A lower bound from overlapping impurity models for o-terphenyl in the Hubbard model

The molecule is C₁₈H₁₄, with the SMILES c1ccc(-c2ccccc2-c2ccccc2)cc1. Its 18 carbons, numbered in that order, have one π orbital each, and the 20 bonds are 1–2–…–16, 17–18, 1–18, 4–17, 5–10 and 11–16. The Hamiltonian is H = −t Σ hᵢⱼ + U Σ nᵢ↑nᵢ↓, where hᵢⱼ = Σσ (c†ᵢσ cⱼσ + h.c.) hops along a bond. Here t = 1 and U = 3, so energies are in units of t.

We bound E₀, the lowest energy of this finite lattice model with 18 π electrons, by writing H as small impurity models plus free electrons.

Bounds are rounded outwards (lower ones down, upper ones up). Gaps and their percentages come from the printed numbers.

The Hückel levels are ±2.394, ±2.081, ±1.855, ±1.335, ±1.289, ±1 (twice), ±0.824 and ±0.610, so 18 free electrons close a shell below a gap of 1.220. The best determinant found, which breaks spin symmetry with |n↑ − n↓| up to 0.58, gives −11.800 and a matrix-product state of bond dimension 320 gives E₀ ≤ −13.953. The difference, 2.153, serves as the correlation energy.

Let P be the spin-summed density matrix of free electrons at a temperature τ. For τ = 0.7, the best of seven tried for single atoms, the chemical potential is 0.00 and the occupations, each rounded from its full value, are 1.94, 1.90, 1.87, 1.74, 1.73, 1.61 (×2), 1.53, 1.41, 0.59, 0.47, 0.39 (×2), 0.27, 0.26, 0.13, 0.10 and 0.06. In P, atom i is tied to just one other orbital, its bath fᵢ ∝ Σ Pᵢⱼcⱼ over j ≠ i. Since 3n↑n↓ = 1.5(n − 1)² + 1.5(n − 1), we take from H, for each atom, the two-orbital piece 1.5(nᵢ − 1)² − vΣσ(c†ᵢσfᵢσ + h.c.), with fᵢ normalized. What remains has no interaction, and the lowest energies of all the parts add up to a lower bound, although the fᵢ overlap. A piece's lowest energy is 0.75 − √(0.5625 + 4v²). Below, fᵢ is row i of 100P, rounded and without its smallest entries, for the first of the equivalent atoms; v is tuned; and the slack is the piece's mean in the symmetry-averaged trial state less its bound.

atoms | fᵢ ∝ | v | energy ≥ | slack
1, 14 | 50c₂ + 50c₁₈ − 10c₄ | 0.51 | −0.5161 | 0.084
2, 13, 15, 18 | 51c₃ + 50c₁ − 11c₁₇ − 4c₅ | 0.66 | −0.7682 | 0.068
3, 12, 16, 17 | 51c₂ + 46c₄ − 11c₁₈ − 5c₆ − 4c₁₀ | 0.49 | −0.4841 | 0.085
4, 11 | 46c₃ + 46c₁₇ + 41c₅ − 10c₁ − 4c₇ − 3c₉ − 3c₁₁ | 0.7 | −0.8383 | 0.105
5, 10 | 47c₆ + 43c₁₀ + 41c₄ − 10c₈ − 4c₂ − 4c₁₂ − 4c₁₆ − 4c₁₈ | 0.6 | −0.6651 | 0.115
6, 9 | 51c₇ + 47c₅ − 10c₉ − 5c₃ − 5c₁₇ − 3c₁₁ | 0.55 | −0.5814 | 0.081
7, 8 | 51c₆ + 50c₈ − 10c₁₀ − 4c₄ | 0.58 | −0.6314 | 0.079

The 18 pieces add up to at least −11.4738. H's one-body matrix less theirs has eigenvalues e = ±0.9055, ±0.6178, ±0.4386, ±0.1234, ±0.1153, ±0.0017, ±0.0007 and ±0.0003 (twice), and the remainder is Σ e(n − 1) over those orbitals. With 18 electrons Σ e(n − 1) is at least −4.408, so E₀ ≥ −4.408 − 11.4738 = −15.8818. The 18 pieces' slacks add up to 1.540, which is 80% of the 1.9288 between this and the upper bound. The pieces take so much hopping that the gap at the Fermi level shrinks from 1.220 to almost nothing in the remainder.

With P unrounded, τ sets how far the baths reach. A piece can also be a bond with its baths (orthogonalized to it and each other), any one-body terms and tuned shares of U. Each bound is found and verified in about 0.1 s for atoms and 0.6 s for bonds, and gaps are shares of the correlation energy.

τ | neighbours' share of Σ Pᵢⱼ², i ≠ j | E₀ ≥ from 18 atoms | gap | E₀ ≥ from 20 bonds | gap
0.1 | 87% | −16.942 | 139% | −15.142 | 55%
0.2 | 88% | −16.754 | 130% | −15.095 | 53%
0.3 | 90% | −16.446 | 116% | −14.990 | 48%
0.5 | 95% | −16.025 | 96% | −14.778 | 38%
0.7 | 97% | −15.908 | 91% | −14.636 | 32%
1 | 99% | −15.965 | 93% | −14.585 | 29%
2 | 99.9% | −16.245 | 106% | −14.914 | 45%

At τ = 1, the 26 connected triples with their baths (up to six orbitals, 28 s) give E₀ ≥ −14.276, a gap of 15%. Without baths, the bounds and gaps are −24.778 (503%) for atoms, −21.469 (349%) for bonds, −17.181 (150%) for triples and −15.352 (65%) for connected sets of four. At best, −14.276 ≤ E₀ ≤ −13.953. At other U, the best of those temperatures give:

U | best determinant | E₀ ≤ | τ | E₀ ≥ from atoms | gap | τ | E₀ ≥ from bonds | gap
0.5 | −22.527 | −22.599 | 0.2 | −22.721 | 169% | 0.1 | −22.633 | 47%
1 | −20.277 | −20.567 | 0.3 | −20.984 | 144% | 0.1 | −20.700 | 46%
2 | −15.777 | −16.951 | 0.5 | −18.157 | 103% | 0.7 | −17.359 | 35%
4 | −9.287 | −11.575 | 1 | −14.036 | 108% | 1 | −12.339 | 33%
8 | −4.901 | −6.480 | 2 | −9.046 | 163% | 2 | −7.219 | 47%